Magnetization steps of spins 1 on a polyhedron of 13 triangles and 1 nonagon

All 12 sites have spin s = 1. H = Σ J Sᵢ·Sⱼ over 24 bonds:
J = 1 on the path 1–2–…–12, 1–9, 1–11, 2–11, 3–11, 3–12, 4–12, 5–12, 6–10, 6–12, 7–10, 8–10, 9–11, 10–12
Bound the lowest energy E(S) of each total spin. With M the total Sᶻ, which M are provably the ground state's in H − hM?

Bounds on E(S) are rounded outwards (lower ones down, upper ones up), and the largest ε is rounded up. Gaps, steps and percentages come from the printed numbers.

The polarized state has E(12) = 24×1 = 24. A magnon Σ uᵢS⁻ᵢ lowers this by ε if εuᵢ = Σⱼ J sⱼ(uᵢ − uⱼ). Here Σⱼ J sⱼ is 3 on {1,2,4,5,7,8}, 4 on {3,6,9} and 6 on {10,11,12}, which leads to ε(ε − 3)²(ε − 4)²(ε − 6)(ε³ − 14ε² + 55ε − 48)² = 0. The largest ε is the top root of ε³ − 14ε² + 55ε − 48, just under 7.5781 (2-fold). With each spin split into 2s spins 1/2, magnons are bosons whose hard cores and SᶻSᶻ repulsion (J > 0) only raise the energy, so E(12 − k) ≥ 24 − 7.5781k, and ε is the saturation field.

For S = 10, split H − 7.5M into solvable pieces and their symmetry images, whose minima add up to a lower bound. S(A) sums the spins on the sites A, and a ⊗ b → c gives the sizes of two spins and of their sum. M′ is a piece's own M:
  S₁·S₂ − 2.4M′ is least at 1 ⊗ 1 → 2: 1 − 2.4×2 = −3.8; likewise S₄·S₅ and S₇·S₈
  0.5 S₃·S(2,4) − 1.5M′ is least at 1 ⊗ 2 → 2: 0.5×(−1) − 1.5×2 = −3.5; likewise S₆·S(5,7) and S₉·S(1,8)
  0.2 S₁₀·S(6,7,8) − 0.8M′ is least at 1 ⊗ 3 → 3: 0.2×(−1) − 0.8×3 = −2.6 [6 images]
  0.1 S₁₀·S(6,7,8,9) − 0.5M′ is least at 1 ⊗ 4 → 4: 0.1×(−1) − 0.5×4 = −2.1; likewise S₁₁·S(1,2,3,9) and S₁₂·S(3,4,5,6)
  0.25 S(1,9,11)² − 1.5M′ is least at spin 2: 0.25×6 − 1.5×2 = −1.5; likewise S(2,3,11)², S(3,4,12)², S(5,6,12)², S(6,7,10)² and S(8,9,10)²
  0.1 S(3,11,12)² − 0.4M′ is least at spin 1: 0.1×2 − 0.4×1 = −0.2; likewise S(6,10,12)² and S(9,10,11)²
  0.4 S(10,11,12)² − 1.6M′ is least at spin 1: 0.4×2 − 1.6×1 = −0.8
Bonds in several pieces get their full J: 2×0.5 = 1 on 1–9; 0.5 + 2×0.2 + 0.1 = 1 on 1–11, 3–11; 0.8 + 0.2 = 1 on 10–11 (and bonds equivalent by symmetry). The pieces' fields total 2.4 + 2×1.5 + 2×0.8 + 0.5 = 7.5 on 1, 2, 4, 5, 7, 8; 3×1.5 + 2×0.8 + 2×0.5 + 0.4 = 7.5 on 3, 6, 9; 1.6 + 2×1.5 + 2×0.8 + 0.5 + 2×0.4 = 7.5 on 10, 11, 12. Subtract the squares' s(s+1) terms, 13.2. The sum is −3×3.8 − 3×3.5 − 6×2.6 − 3×2.1 − 6×1.5 − 3×0.2 − 0.8 − 13.2 = −67.4, so at M = S, E(S) ≥ −67.4 + 7.5S.

A moment bound minimizes ⟨H⟩ requiring only ⟨O†O⟩ ≥ 0 for spin polynomials O of a given degree, and that S² acts as S(S+1) in the moments used. From degree 2 it also uses two facts about a sector's lowest state: ⟨[H, Sᵢ·Sⱼ×Sₖ]⟩ = 0, and ⟨[O, [H, O]]⟩ ≥ 0 for O = Σ c Sᵢ·Sⱼ. At S = 10 the sizes are 14 (<0.1 s) and 408 (0.6 s) moments. Certified bounds on E(S), with the pieces retuned for each S:
S | multiplets | magnons ≥ | pieces ≥ | degree 1 ≥ | degree 2 ≥ | trial ≤
11 | 11 | 16.421 | 15.472 | 4.476 | 16.302 | 16.422
10 | 66 | 8.843 | 7.636 | −0.764 | 9.640 | 9.905
9 | 274 | 1.265 | 0.692 | −5.446 | 4.003 | 4.398
8 | 869 | −6.313 | −4.000 | −9.610 | −0.707 | −0.180
7 | 2211 | −13.891 | −8.000 | −13.279 | −4.722 | −4.086
6 | 4642 | −21.469 | −12.000 | −16.468 | −8.181 | −7.512
5 | 8162 | −29.047 | −16.000 | −19.185 | −11.129 | −10.396
4 | 12,078 | −36.625 | −19.000 | −21.439 | −13.580 | −12.849
3 | 14,938 | −44.203 | −21.000 | −23.234 | −15.538 | −14.860
2 | 15,026 | −51.781 | −23.000 | −24.577 | −16.998 | −16.359
1 | 11,298 | −59.360 | −25.000 | −25.469 | −17.958 | −17.413
0 | 4213 | −66.938 | −26.000 | −25.915 | −18.412 | −17.980

Relative to the spectrum's width, about 24 + 17.98 = 41.98, the worst gaps to the trial energies are 117% for magnons (at S = 0), 19% for pieces (at S = 0), 28% for degree 1 (at S = 11) and 1.7% for degree 2 (at S = 5).

M = S is lowest wherever its trial energy − hS is below the lower bound − hS′ of every other spin S′. That proves these steps below saturation:
  M = 0 between h = 0 and −17.958 + 17.98 = 0.022
  M = 9 between h = 4.398 + 0.707 = 5.105 and 9.64 − 4.398 = 5.242
  M = 10 between h = 9.905 − 4.003 = 5.902 and 16.421 − 9.905 = 6.516
  M = 11 between h = 16.422 − 9.64 = 6.782 and 24 − 16.422 = 7.578
The widest of these, at 11/12 of the full M, spans 11% of the saturation field. The table leaves M = 1, 2, 3, 4, 5, 6, 7 and 8 undecided.